Sturmian bounds for HeH₄⁵⁺ as a piece of the face-centred cubic lattice

Nuclei 1–5, of charges 1, 1, 1, 1, 2, are fixed at (0,0,0), (1,0,1), (2,0,0), (3,0,1) and (4,1,1), in units of 0.6/√2. An electron in ℝ³, at distances r₁, …, r₅ from them, has H = −½Δ − 1/r₁ − 1/r₂ − 1/r₃ − 1/r₄ − 2/r₅ in atomic units. We enclose its ground energy E.

Bounds are rounded outwards (lower ones down, upper ones up), and the ratios Mv/v up for E's lower bound and down for its upper one. Gaps and percentages of −E come from the printed bounds.

The point group is C₁, and no two sites are equivalent. The table gives the distances Rᵢⱼ, the potential of the other charges Zⱼ, and ⟨H⟩ (rounded up) in each nucleus's own 1s orbital. Distances, overlaps and matrices are shown rounded, but used unrounded.
site | to 1 | to 2 | to 3 | to 4 | to 5 | Σ Zⱼ/Rᵢⱼ | 1s energy
1 | 0 | 0.6 | 0.849 | 1.34 | 1.8 | 4.70 | −3.79
2 | 0.6 | 0 | 0.6 | 0.849 | 1.34 | 6.00 | −4.25
3 | 0.849 | 0.6 | 0 | 0.6 | 1.04 | 6.44 | −4.43
4 | 1.34 | 0.849 | 0.6 | 0 | 0.6 | 6.92 | −4.49
5 | 1.8 | 1.34 | 1.04 | 0.6 | 0 | 3.93 | −5.53
Site 5 gives E ≤ −5.53, and merging all 6 units of charge gives E ≥ −18.

In the inner product of −½Δ + k²/2, k/rᵢ = Σₙ Pᵢₙ/n, where Pᵢₙ projects on the n² Sturmians of shell n about site i (hydrogen orbitals, all with exponent k). So H ≥ −k²/2 exactly when K = Σ ZᵢPᵢₙ/n is at most k (Birman–Schwinger). Past shell N, replacing 1/n by 1/(N+1) raises K and gives a lower bound on E, while replacing it by 0 gives an upper bound. As Σₙ Pᵢₙ = 1, either leaves a finite matrix.

For N = 1, K ≤ 3 + ½Σ ZᵢPᵢ₁, and that sum's nonzero eigenvalues are those of Mᵢⱼ = S(Rᵢⱼ)Zⱼ, with the overlap S(R) = (1+kR)e^(−kR). For a positive v, the top one lies between the least and greatest (Mv)ᵢ/vᵢ (Collatz–Wielandt). At k = 4.2, S(0.6) = 0.283, S(0.849) = 0.129, S(1.04) = 0.068, S(1.34) = 0.024 and S(1.8) = 0.0045. Here are M and a v:
M | 1 | 2 | 3 | 4 | 5 | v | Mv/v
1 | 1 | 0.283 | 0.129 | 0.024 | 0.009 | 1 | 1.446
2 | 0.283 | 1 | 0.283 | 0.129 | 0.047 | 1 | 1.744
3 | 0.129 | 0.283 | 1 | 0.283 | 0.136 | 1 | 1.833
4 | 0.024 | 0.129 | 0.283 | 1 | 0.566 | 1 | 2.003
5 | 0.004 | 0.024 | 0.068 | 0.283 | 2 | 1 | 2.380
So K ≤ 3 + 2.380/2 ≤ 4.2, and E ≥ −8.82.
For the upper bound, K ≥ Σ ZᵢPᵢ₁. At k = 2.7, S(0.6) = 0.518, S(0.849) = 0.333, S(1.04) = 0.230, S(1.34) = 0.124 and S(1.8) = 0.045. Here are M and a v:
M | 1 | 2 | 3 | 4 | 5 | v | Mv/v
1 | 1 | 0.518 | 0.333 | 0.124 | 0.091 | 2 | 2.979
2 | 0.518 | 1 | 0.518 | 0.333 | 0.247 | 3 | 3.003
3 | 0.333 | 0.518 | 1 | 0.518 | 0.460 | 4 | 2.778
4 | 0.124 | 0.333 | 0.518 | 1 | 1.037 | 5 | 2.700
5 | 0.045 | 0.124 | 0.230 | 0.518 | 2 | 5 | 2.794
So K reaches 2.700 ≥ 2.7, and E ≤ −3.645.

More shells, with k tuned, give these bounds in interval arithmetic.
N | functions | tail 6/(N+1) | lower | upper | gap/(−E) | time
1 | 5 | 3 | −8.43 | −3.80 | 72% | 40 ms
2 | 25 | 2 | −6.89 | −5.37 | 23% | 30 ms
3 | 70 | 3/2 | −6.60 | −6.13 | 7.3% | 40 ms
4 | 150 | 6/5 | −6.54 | −6.35 | 2.9% | 60 ms
6 | 455 | 6/7 | −6.496 | −6.444 | 0.80% | 0.3 s
8 | 1020 | 2/3 | −6.487 | −6.464 | 0.36% | 1.3 s
10 | 1925 | 6/11 | −6.483 | −6.470 | 0.20% | 6.4 s
From N = 6 to 10 the gap falls like N^−2.7. The upper bound passes site 5's −5.53 by N = 3. An uncertified Ritz calculation in 260 Gaussians gives −6.478.

A cut only misprices the weight beyond it. Here, uncertified, are the N = 10 trial state's weights ⟨Pᵢₙ⟩ in percent, the Gaussians' ⟨1/rᵢ⟩ = −∂E/∂Zᵢ, and the same derivative of the N = 2 lower bound.
site | n=1 | 2 | 3 | 4 | 5 | n>5 | ⟨1/rᵢ⟩ | at N=2
1 | 6.5 | 21.1 | 30.7 | 21.7 | 9.2 | 10.8 | 0.891 | 1.08
2 | 22.7 | 35.7 | 25.3 | 8.8 | 2.9 | 4.6 | 1.30 | 1.34
3 | 38.7 | 39.6 | 14.1 | 3.7 | 1.5 | 2.4 | 1.61 | 1.59
4 | 55.0 | 35.3 | 6.2 | 1.9 | 0.6 | 1.0 | 1.88 | 2.02
5 | 42.0 | 32.2 | 17.7 | 5.2 | 1.5 | 1.4 | 1.65 | 2.25
So ⟨−½Δ⟩ ≈ −6.478 + 0.891 + 1.30 + 1.61 + 1.88 + 2×1.65 ≈ 2.5. Cutting only some sites from 6 shells to 2 drops the lower bound from −6.496 to −6.649 for {1} (2.4% of −E), −6.559 for {2} (0.97%), −6.552 for {5} (0.87%), −6.528 for {3} (0.49%) and −6.511 for {4} (0.23%).

Taking one nucleus away, with the others fixed, releases its repulsion less the rise in E:
removed | N | new E | repulsion lost | net energy released
1 | 8 | [−5.675, −5.658] | [4.701, 4.702] | [3.876, 3.907]
2 | 8 | [−5.357, −5.330] | [6.002, 6.003] | [4.849, 4.890]
3 | 8 | [−5.077, −5.046] | [6.436, 6.437] | [4.999, 5.044]
4 | 8 | [−4.823, −4.804] | [6.923, 6.924] | [5.244, 5.277]
5 | 13 | [−4.2094, −4.2078] | [7.859, 7.860] | [5.583, 5.600]
Losing nucleus 5 provably releases most among these.